Ising model on the pyrochlore lattice, with J₁, J₂, J₃ and h

The infinite pyrochlore lattice has sites (0,0,0), (1,1,0), (1,0,1), (0,1,1), repeated with periods (2,2,0), (2,0,2) and (0,2,2), with metric R² = x² + y² + z². Each site has a spin σ = ±1, and H = Σ J σᵢσⱼ − Σ h σᵢ, counting each pair once, with couplings labelled by symmetry class.

class | R² | example | pairs per site
1 | 2 | (0,0,0) to (1,1,0) | 3
2 | 6 | (0,0,0) to (2,−1,1) | 6
3 | 8 | (0,0,0) to (−2,2,0), no site at its midpoint | 3

Bound the ground-state energy per site, E₀, for (J₁, J₂, J₃, h) = (5, −1, 2, 2), (6, 3, −1, 1), (20, 3, 2, 37) and (−5, 4, 4, 21).

With spatial averages M = ⟨σ⟩ and C = ⟨σᵢσⱼ⟩, the energy per site is E = 3J₁C₁ + 6J₂C₂ + 3J₃C₃ − hM. An inequality that holds in every state of a small cluster can be averaged over all the cluster's symmetry images. That makes it a linear constraint on these moments in any configuration, periodic or not. Below, a, b, c, … are the values on a cluster's sites, in order, and brackets give the classes of their pairs. Each step adds a constraint that the last optimum violates, and minimizes E again. The steps were picked from a wider search, with the final certificate known.

For (5, −1, 2, 2), E = −2M + 15C₁ − 6C₂ + 6C₃. Term by term, E ≥ −29 at the moments (M, C₁, C₂, C₃) = (1, −1, 1, −1).
On the pair a (0,0,0), b (−2,2,0) [in class 3], L₁ = ⟨(1−a)(1−b)⟩ = 1 − 2M + C₃ ≥ 0. It was −2 at the last optimum; now linear programming gives E ≥ −27 at (0, −1, 1, −1).
On the equilateral triangle a (0,0,0), b (1,1,0), c (1,0,1) [all pairs in class 1], ⟨(a+b+c)²⟩ = 3 + 6C₁ ≥ 1, as the sum is odd, so L₂ = 1 + 3C₁ ≥ 0. It was −2; now E ≥ −17 at (0, −1/3, 1, −1).
On (2,2,0), (0,1,1), (2,0,2) [ab, bc in class 2; ac in 3], (a−b+c)² ≥ 1 gives L₃ = 1 − 2C₂ + C₃ ≥ 0. It was −2; now E ≥ −11 at (0, −1/3, 0, −1).
On (0,0,0), (−2,2,0), (−2,0,2) [all pairs in class 3], (a+b+c)² ≥ 1 gives L₄ = 1 + 3C₃ ≥ 0. It was −2; now E ≥ −29/3 at (1/3, −1/3, 1/3, −1/3).
On the regular tetrahedron a (0,0,0), b (1,1,0), c (1,0,1), d (0,1,1) [all pairs in class 1], ⟨(a+b+c+d−1)²⟩ = 5 − 8M + 12C₁ ≥ 1, so L₅ = 1 − 2M + 3C₁ ≥ 0. It was −2/3; now E ≥ −9 at (0, −1/3, 1/3, −1/3).
The certificate is E + 9 = 4L₂ + 3L₃ + L₄ + L₅, in which no term is negative. From above, a search of periodic cells suggests σ = −1 only where 2x + y ≡ 0, 1 mod 4 (8-site cell). Per cell 16 of 24, 16 of 48 and 16 of 24 pairs are antiparallel, which matches the optimum, so E₀ = −9.
Relative to the ordering energy (a uniformly random configuration’s energy minus this one’s), 9, the gap went 222%, 200%, 89%, 22%, 7.4%, 0, and dropping one constraint reopens it to 89% (L₂), 44% (L₃), 22% (L₄) or 7.4% (L₅). For general couplings the multipliers are (2J₁ − h)/2 on L₂, −3J₂ on L₃, J₂ + J₃ on L₄ and h/2 on L₅. Varying J₂ alone, the proof holds for −2 ≤ J₂ ≤ 0. Above 0 the structure is beaten by σ = −1 only at (0,0,0), (1,5,0), (1,0,1), (3,2,1), (2,3,1), (0,5,1), (0,2,2), (1,3,2), with periods (2,0,2), (2,4,−2), (−2,4,2) (16-site cell), with moments (0, −1/3, 0, −1/3).

For (6, 3, −1, 1), E = −M + 18C₁ + 18C₂ − 3C₃. With L₁ to L₅, E ≥ −27 at (0, −1/3, −1, 1).
On (2,2,0), (1,0,1), (3,1,2) [all pairs in class 2], (a+b+c)² ≥ 1 gives L₆ = 1 + 3C₂ ≥ 0. It was −2; now E ≥ −15 at (0, −1/3, −1/3, 1).
The certificate is E + 15 = (11/2)L₂ + (1/2)L₅ + 6L₆ + 3(1 − C₃). Take σ = −1 only where z ≡ 0 mod 2 (4-site cell). Per cell 8 of 12, 16 of 24 and 0 of 12 pairs are antiparallel, which matches the optimum, so E₀ = −15.
Relative to the ordering energy, 15, the gap went 80%, 0, and dropping one constraint reopens it to 73% (L₂), 6.7% (L₅) or 80% (L₆). As M = (1/2)L₂ − (1/2)L₅, any configuration within ε of E₀ has −ε ≤ M ≤ (1/11)ε.

For (20, 3, 2, 37), E = −37M + 60C₁ + 18C₂ + 6C₃. With L₁ to L₆, E ≥ −28 at (0, −1/3, −1/3, −1/3).
On a (1,1,0), b (2,2,0), c (1,0,1), d (0,1,1), e (2,0,2), f (0,2,2) [ab, ac, ad, cd, ce, df in 1; ae, af, bc, bd, cf, de in 2; be, bf, ef in 3], ⟨(a+b+c+d+e+f−1)²⟩ = 7 − 12M + 12C₁ + 12C₂ + 6C₃ ≥ 1, so L₇ = 1 − 2M + 2C₁ + 2C₂ + C₃ ≥ 0. It was −2/3; now E ≥ −24 at (0, −1/3, −1/3, 1/3).
On a cluster of 16 sites, optimized weights (not listed), checked on all 2¹⁶ states, give L₈ = 40 − 46M + 105C₁ + 60C₂ + 15C₃ ≥ 0. It was −10; now E ≥ −22 at (0, −1/3, 0, −1/3).
The certificate is E + 22 = (1/10)L₂ + (109/10)L₅ + 3L₇ + (1/5)L₈. Take σ = −1 only at (0,0,0), (1,5,0), (1,0,1), (3,2,1), (2,3,1), (0,5,1), (0,2,2), (1,3,2), with periods (2,0,2), (2,4,−2), (−2,4,2) (16-site cell). Per cell 32 of 48, 48 of 96 and 32 of 48 pairs are antiparallel, which matches the optimum, so E₀ = −22.
Relative to the ordering energy, 22, the gap went 27%, 9.1%, 0, and dropping one constraint reopens it to 96% (L₅), 7.6% (L₇) or 9.1% (L₈). Dropping just L₂ costs nothing. The simpler choice of σ = −1 only where z ≡ 0 mod 2 (4-site cell) has moments (0, −1/3, −1/3, 1), so the certificate's nonzero term is L₇ = 2/3, and it lies 3·(2/3) = 2 above the lower bound.

For (−5, 4, 4, 21), E = −21M − 15C₁ + 24C₂ + 12C₃. With L₁ to L₈, E ≥ −34 at (1/3, 1, −1/3, −1/3).
On a (2,0,−2), b (0,2,−2), c (0,−1,−1), d (−1,0,−1), e (2,−2,0), f (−1,−1,0), g (0,0,0), k (1,1,0), l (−2,2,0), m (1,0,1), o (0,1,1), p (0,−2,2), r (−2,0,2), add these lines, whose means follow the arrows:
  −(a + b + c + d + e + f + k + l + m + o + p + r) → −12M
  −(cg + dg + fg + gk + gm + go) → −6C₁
  ac + ak + bd + bk + ce + ck + cm + dk + dl + do + em + fm + fo + fp + fr + lo + mp + or → 18C₂
  ab + ae + ag + bg + bl + eg + ep + gl + gp + gr + lr + pr → 12C₃
Over 2¹³ states the least sum is −12, so L₉ = 2 − 2M − C₁ + 3C₂ + 2C₃ ≥ 0. It was −4/3; now E ≥ −32 at (1, 1, −1/3, 1).
On (0,0,0), (2,−1,1) [in class 2], L₁₀ = ⟨(1−a)(1−b)⟩ = 1 − 2M + C₂ ≥ 0. It was −4/3; now E ≥ −26 at (1/3, 1, −1/3, 1/3).
On a (1,−1,−2), b (2,0,−2), c (−1,1,−2), d (0,2,−2), e (0,−1,−1), f (−1,0,−1), g (3,0,−1), k (0,3,−1), l (3,−1,0), m (1,1,0), o (−1,3,0), p (2,−1,1), r (−1,2,1), s (3,2,1), t (2,3,1), u (2,0,2), v (3,1,2), w (0,2,2), β (1,3,2), add:
  −4(b + d + e + f + g + k + p + r + s + t + u + w) − 8m → −56M
  −2(bg + dk + ef + pu + rw + st) − 3(ab + ae + cd + cf + gl + ko + lp + or + sv + tβ + uv + wβ) → −48C₁
  4(be + df + gp + kr + su + tw) + 2(bm + dm + em + fm + gm + km + mp + mr + ms + mt + mu + mw) + af + ag + bl + ce + ck + do + lu + ow + pv + rβ + sβ + tv → 60C₂
  3(bd + ep + fr + gs + kt + uw) + ac + al + co + lv + oβ + vβ → 24C₃
  bf + bp + de + dr + eg + fk + gu + kw + ps + rt + sw + tu − (ad + ap + bc + cr + el + fo + gv + kβ + ls + ot + uβ + vw) → 0, in a further class 4, with R² = 10
Over 2¹⁹ states the least sum is −52, so L₁₁ = 13 − 14M − 12C₁ + 15C₂ + 6C₃ ≥ 0. It was −20/3; now E ≥ −330/17 at (7/17, 5/17, −3/17, −3/17).
On a cluster of 19 sites, optimized weights (not listed), checked on all 2¹⁹ states, give L₁₂ = 58 − 74M − 36C₁ + 69C₂ + 39C₃ ≥ 0. It was −36/17; now E ≥ −1178/61 at (19/61, 17/61, −1/3, −3/61).
On the sites of L₁₁, add:
  −(a + c + l + o + v + β) − 7(b + d + e + f + g + k + p + r + s + t + u + w) − 18m → −108M
  −2(bg + dk + ef + pu + rw + st) − 5(ab + ae + cd + cf + gl + ko + lp + or + sv + tβ + uv + wβ) → −72C₁
  7(be + df + gp + kr + su + tw) + 5(bm + dm + em + fm + gm + km + mp + mr + ms + mt + mu + mw) + 2(af + ag + bl + ce + ck + do + lu + ow + pv + rβ + sβ + tv) → 126C₂
  6(bd + ep + fr + gs + kt + uw) + 2(ac + al + co + lv + oβ + vβ) + am + cm + lm + mo + mv + mβ → 54C₃
  2(bf + bp + de + dr + eg + fk + gu + kw + ps + rt + sw + tu) − 2(ad + ap + bc + cr + el + fo + gv + kβ + ls + ot + uβ + vw) → 0, in class 4
Over 2¹⁹ states the least sum is −96, so L₁₃ = 16 − 18M − 12C₁ + 21C₂ + 9C₃ ≥ 0. It was −24/61; now E ≥ −251/13 at (4/13, 5/13, −7/39, −3/13).
The certificate is E + 251/13 = (30/13)L₉ + (47/52)L₁₁ + (5/104)L₁₂ + (1/104)L₁₃. Take σ = −1 only where 3x − z ≡ 0, 1, 9, 10 mod 12 (24-site cell). Per cell 24 of 72, 88 of 144 and 40 of 72 pairs are antiparallel, and the moments are (1/3, 1/3, −2/9, −1/9), so −251/13 ≤ E₀ ≤ −56/3. The gap, (30/13)·(1/9) + (47/52)·(1/3) + (5/104)·(5/3) + (1/104)·(1/3) = 25/39, comes from L₉ = 1/9, L₁₁ = 1/3, L₁₂ = 5/3 and L₁₃ = 1/3. The search did not close it.
Relative to the ordering energy, 56/3, the gap went 82%, 71%, 39%, 4.0%, 3.5%, 3.4%, and dropping one constraint widens it to 4.5% (L₉), 8.7% (L₁₁), 3.8% (L₁₂) or 3.5% (L₁₃). The simpler choice of σ = −1 only at (0,0,0), (1,1,0), (1,0,1), (0,1,1), with periods (4,0,0), (0,4,0), (0,0,4) (16-site cell) has moments (1/2, 1/2, 0, 0), so the certificate's nonzero terms are L₉ = 1/2, L₁₂ = 3 and L₁₃ = 1, and it lies (30/13)·(1/2) + (5/104)·3 + (1/104)·1 = 17/13 above the lower bound.

The searches whose results were kept took 5 s.